The best order of 7 unequal ions in a linear harmonic trap

7 classical particles move on the x axis: 1 of kind A (charge q = 1, trap energy 0.5x²), 5 of kind B (charge q = 1, trap energy 1.5x²) and 1 of kind C (charge q = 3, trap energy 1.5x²). A pair at distance r adds qq′/r. Find the order in the ground state, and enclose its energy E₀.

Bounds, including the cost of other orders, are rounded outwards (lower ones down, upper ones up), and the closest rival's energy down and its slack up. Percentages come from the printed bounds.

Clusters first. Write each trap energy as kx²/2. The k total 19, so Lagrange's identity bounds the trap energy below by Σ_pairs kk′r²/38, and each pair can be minimized alone.
pair | number | energy | best r | minimum
AB | 5 | (3/38)r² + 1/r | 1.85 | 0.8107
AC | 1 | (3/38)r² + 3/r | 2.668 | 1.6864
BB | 10 | (9/38)r² + 1/r | 1.283 | 1.1693
BC | 5 | (9/38)r² + 3/r | 1.85 | 2.4322
So E₀ ≥ 29.59. The sum of a triple's three such pair energies has the minimum (certified as below) ABB 2.956 (×10), ABC 5.039 (×5), BBB 3.914 (×10), BBC 6.445 (×10). Each pair lies in 5 triples, and dividing the total by 5 gives E₀ ≥ 31.66. The 35 clusters of 4, divided by 10, give 33.23. The 21 clusters of 5, divided by 10, give 34.48.

In a fixed order each pair energy is convex in x′ − x, so it lies above its tangent at trial positions, a constant force qq′/r². The particles then decouple. With G the net force on one from the others, minimizing kx²/2 − Gx gives E ≥ E_trial − Σ (kx − G)²/(2k) for that whole order. Take ABBBBBC at −2.2, −1.3, −0.7, −0.2, 0.3, 0.8, 1.9. For each later particle, a row gives the distance, the pair energy and the force on that particle.
A₁ | 0.9, 1.111, 1.235 | 1.5, 0.667, 0.444 | 2, 0.5, 0.25 | 2.5, 0.4, 0.16 | 3, 0.333, 0.111 | 4.1, 0.732, 0.178
B₂ | 0.6, 1.667, 2.778 | 1.1, 0.909, 0.826 | 1.6, 0.625, 0.391 | 2.1, 0.476, 0.227 | 3.2, 0.938, 0.293
B₃ | 0.5, 2, 4 | 1, 1, 1 | 1.5, 0.667, 0.444 | 2.6, 1.154, 0.444
B₄ | 0.5, 2, 4 | 1, 1, 1 | 2.1, 1.429, 0.68
B₅ | 0.5, 2, 4 | 1.6, 1.875, 1.172
B₆ | 1.1, 2.727, 2.479
particle | G | kx | slack
A₁ | −2.378 | −2.2 | 0.016
B₂ | −3.28 | −3.9 | 0.064
B₃ | −2.666 | −2.1 | 0.053
B₄ | −0.604 | −0.6 | 2.7×10⁻⁶
B₅ | 0.379 | 0.9 | 0.045
B₆ | 3.303 | 2.4 | 0.14
C₇ | 5.246 | 5.7 | 0.034
The rows' pair energies sum to 3.743 + 4.615 + 4.821 + 4.429 + 3.875 + 2.727, and the trap adds 12.260. The minimum for ABBBBBC is therefore in [36.11, 36.47].

trial for ABBBBBC | lower | upper | gap/E₀
equal spacing 0.7 from −2.3, matched to the equilibrium | 24 | 39 | 41%
equilibrium rounded to 0.1 | 36.11 | 36.47 | 0.99%
equilibrium rounded to 0.01 | 36.412 | 36.436 | 0.066%
equilibrium rounded to 0.001 | 36.433798 | 36.433846 | 0.00013%
Measured from the final upper bound, the cluster bounds leave 19%, 13%, 8.8% and 5.4%.

The closest rival, ACBBBBB, taken at −2.68, −1.49, −0.56, −0.04, 0.45, 0.97, 1.56, has the unbalanced forces −0.037, 0.078, 0.043, −0.147, 0.185, −0.106, −0.004, so it can't go below its energy less its slack, 38.218 − 0.014 = 38.204. Certifying all 21 orders (up to reflection) at their equilibria, in interval arithmetic, took 0.04 s. The table has the lowest 14 and the highest two.
rank | order | spacings | E, at least
1 | ABBBBBC | 0.95, 0.56, 0.51, 0.50, 0.53, 1.04 | 36.433842
2 | ACBBBBB | 1.20, 0.93, 0.52, 0.49, 0.51, 0.59 | 38.21
3 | BABBBBC | 0.53, 0.58, 0.50, 0.49, 0.53, 1.04 | 38.64
4 | BBBBBAC | 0.59, 0.51, 0.49, 0.50, 0.60, 0.96 | 38.91
5 | BBABBBC | 0.57, 0.48, 0.50, 0.49, 0.53, 1.04 | 39.60
6 | ABBBBCB | 0.95, 0.56, 0.50, 0.50, 0.82, 0.80 | 39.61
7 | BBBBABC | 0.58, 0.51, 0.48, 0.50, 0.50, 1.02 | 39.76
8 | BBBABBC | 0.58, 0.50, 0.47, 0.48, 0.52, 1.03 | 39.94
9 | ABCBBBB | 0.95, 0.78, 0.78, 0.50, 0.51, 0.59 | 40.48
10 | ABBBCBB | 0.95, 0.56, 0.51, 0.75, 0.74, 0.58 | 41.08
11 | ABBCBBB | 0.95, 0.56, 0.74, 0.74, 0.51, 0.58 | 41.35
12 | BABBBCB | 0.53, 0.57, 0.50, 0.50, 0.82, 0.80 | 41.88
13 | BBABBCB | 0.56, 0.47, 0.50, 0.49, 0.82, 0.79 | 42.89
14 | BACBBBB | 0.51, 0.81, 0.77, 0.49, 0.51, 0.58 | 43.01
20 | BBACBBB | 0.55, 0.47, 0.74, 0.72, 0.51, 0.57 | 44.89
21 | BBBACBB | 0.57, 0.49, 0.47, 0.74, 0.72, 0.57 | 44.92
The first equilibrium's energy is at most 36.433843. So 36.433842 ≤ E₀ ≤ 36.433843, and the ground state is ABBBBBC. Any inequivalent order costs at least 1.7 more, about 4.7% of E₀.